Temple and Lehmann bounds for a Song–Lin-type potential for bottomonium in the d wave

In the continuum in three dimensions, H = −0.2∇² + V(r), in GeV and GeV⁻¹, for two quarks of mass 5, with V(r) = −0.9/√r + 0.5√r. Bound the lowest level E with ℓ = 2, using N-term polynomials in r times r³ e^(−1.25r) or in r² times r³ e^(−0.25r²) as reduced radial functions. Errors are relative to the kinetic energy.

Bounds are rounded outwards (lower ones down, upper ones up), and Temple's parameter ρ is rounded down. Errors and the gap come from the printed numbers.

Temple's bound, E ≥ ⟨H⟩ − σ²/(ρ − ⟨H⟩) with σ² = ⟨H²⟩ − ⟨H⟩², follows from (H − E)(H − ρ) ≥ 0. It needs a ρ above ⟨H⟩ and no higher than the rest of this sector's spectrum. Interval arithmetic shows V + 1.2/r² ≥ 1.0827 + 0.041375232/sinh²(0.24r) − 1.110284928 sech²(0.24r). That Pöschl–Teller potential, a constant plus 0.2[α²s(s − 1)/sinh²(αr) − α²b(b + 1) sech²(αr)] with α = 0.24, s = 2.46 and b = 9.33, adds 0.2[−α²(b − s − 2n)²] to that constant for n nodes. It therefore has its second level at 1.0827 + 0.2[−(0.24·4.87)²] ≈ 0.8095, so take ρ = 0.8. For reference, node counting gives 0.553689136 < E < 0.553689137, with a kinetic energy near 0.344. The tables give the N-term Ritz upper bound, that state's variance and Temple bound, and Lehmann's lower bound. Brackets give errors from the middle of the node count's interval.

For u = r³ e^(−1.25r), Hu/u = 1.5/r − 0.9/√r − 0.3125 + 0.5√r. ⟨1/r⟩ = 5/12 ≈ 0.416666667, ⟨1/√r⟩ = 231√10 √π/2048 ≈ 0.632203599 and ⟨√r⟩ = 3003√10 √π/10240 ≈ 1.64372936, so ⟨H⟩ ≈ 0.5653814. The square is 2.25/r² − 2.7/r^(3/2) − 0.1275/r + 2.0625/√r − 0.80234375 − 0.3125√r + 0.25r, so ⟨H²⟩ ≈ 0.4687500 − 0.7758862 − 0.0531250 + 1.3039199 − 0.8023438 − 0.5136654 + 0.7000000 ≈ 0.3276495 and σ² ≈ 0.007993. Temple subtracts 0.007993/0.2346 ≈ 0.03407.
With u normalized and ru added, the matrices of 1, H and H² are S ≈ [[1, 2.8], [2.8, 8.96]], H ≈ [[0.565381, 1.61124], [1.61124, 5.54495]] and G ≈ [[0.32765, 0.940656], [0.940656, 3.56544]]. From the unrounded entries, Ritz's equation is λ² − 1.41771λ + 0.481183 ≈ 0. Lehmann's bound, the best Temple bound in the span, is the root below ρ of det(G − ρH − λ(H − ρS)), here λ² − 2.16410λ + 0.881512 ≈ 0.
N | Ritz | its σ² | its Temple bound | Lehmann
1 | 0.566 (3.6%) | 0.00799 | 0.531 (6.6%) | 0.531 (6.6%)
2 | 0.5630 (2.7%) | 0.0105 | 0.518 (10%) | 0.5441 (2.8%)
3 | 0.5561 (0.70%) | 0.002123 | 0.5473 (1.9%) | 0.5525 (0.35%)
4 | 0.553808 (0.035%) | 0.0001744 | 0.55309 (0.17%) | 0.55332 (0.11%)
6 | 0.553720 (0.0090%) | 0.0000663 | 0.55345 (0.070%) | 0.55358 (0.032%)
8 | 0.55368954 (0.00012%) | 2.60×10⁻⁶ | 0.553678 (0.0032%) | 0.5536841 (0.0015%)
At N = 8 (0.1 s), the Ritz state's innermost 1% of probability carries 83% of σ², and its outermost 1% carries 3%. The node count's ρ = 0.819 would take Lehmann's bound to 0.5536852 (0.0011%).

For u = r³ e^(−0.25r²), Hu/u = −0.9/√r + 0.7 + 0.5√r − 0.05r². ⟨1/√r⟩ ≈ 0.64502999, ⟨√r⟩ ≈ 1.5826945 and ⟨r²⟩ = 7, so ⟨H⟩ ≈ 0.56082026. The square is 0.81/r − 1.26/√r − 0.41 + 0.7√r + 0.25r + 0.09r^(3/2) − 0.07r² − 0.05r^(5/2) + 0.0025r⁴, so ⟨H²⟩ ≈ 0.344686130 − 0.812737788 − 0.410000000 + 1.107886147 + 0.638307649 + 0.377342544 − 0.490000000 − 0.593510436 + 0.157500000 ≈ 0.31947425 and σ² ≈ 0.0049549. Temple subtracts 0.0049549/0.23918 ≈ 0.02072.
Adding r²u gives S ≈ [[1, 7], [7, 63]], H ≈ [[0.56082, 3.91168], [3.91168, 39.3594]] and G ≈ [[0.319474, 2.21687], [2.21687, 26.0041]]. From the unrounded entries, Ritz's equation is λ² − 1.42340λ + 0.483736 ≈ 0. Lehmann's is λ² − 1.63701λ + 0.592443 ≈ 0.
N | Ritz | its σ² | its Temple bound | Lehmann
1 | 0.5609 (2.1%) | 0.00495 | 0.540 (4.0%) | 0.540 (4.0%)
2 | 0.5608 (2.1%) | 0.00495 | 0.540 (4.0%) | 0.540 (4.0%)
3 | 0.55459 (0.26%) | 0.00137 | 0.5490 (1.4%) | 0.5501 (1.0%)
4 | 0.55443 (0.22%) | 0.00117 | 0.5496 (1.2%) | 0.5502 (1.0%)
6 | 0.55386 (0.050%) | 0.000425 | 0.5521 (0.46%) | 0.5523 (0.40%)
8 | 0.5537441 (0.016%) | 0.0001981 | 0.55293 (0.22%) | 0.55300 (0.20%)
At N = 8 (0.1 s), the Ritz state's innermost 1% of probability carries 61% of σ², and its outermost 1% carries 5%.

With ρ = 0.8, the tables give at best 0.5536841 ≤ E ≤ 0.55368954, a gap of 0.0016%.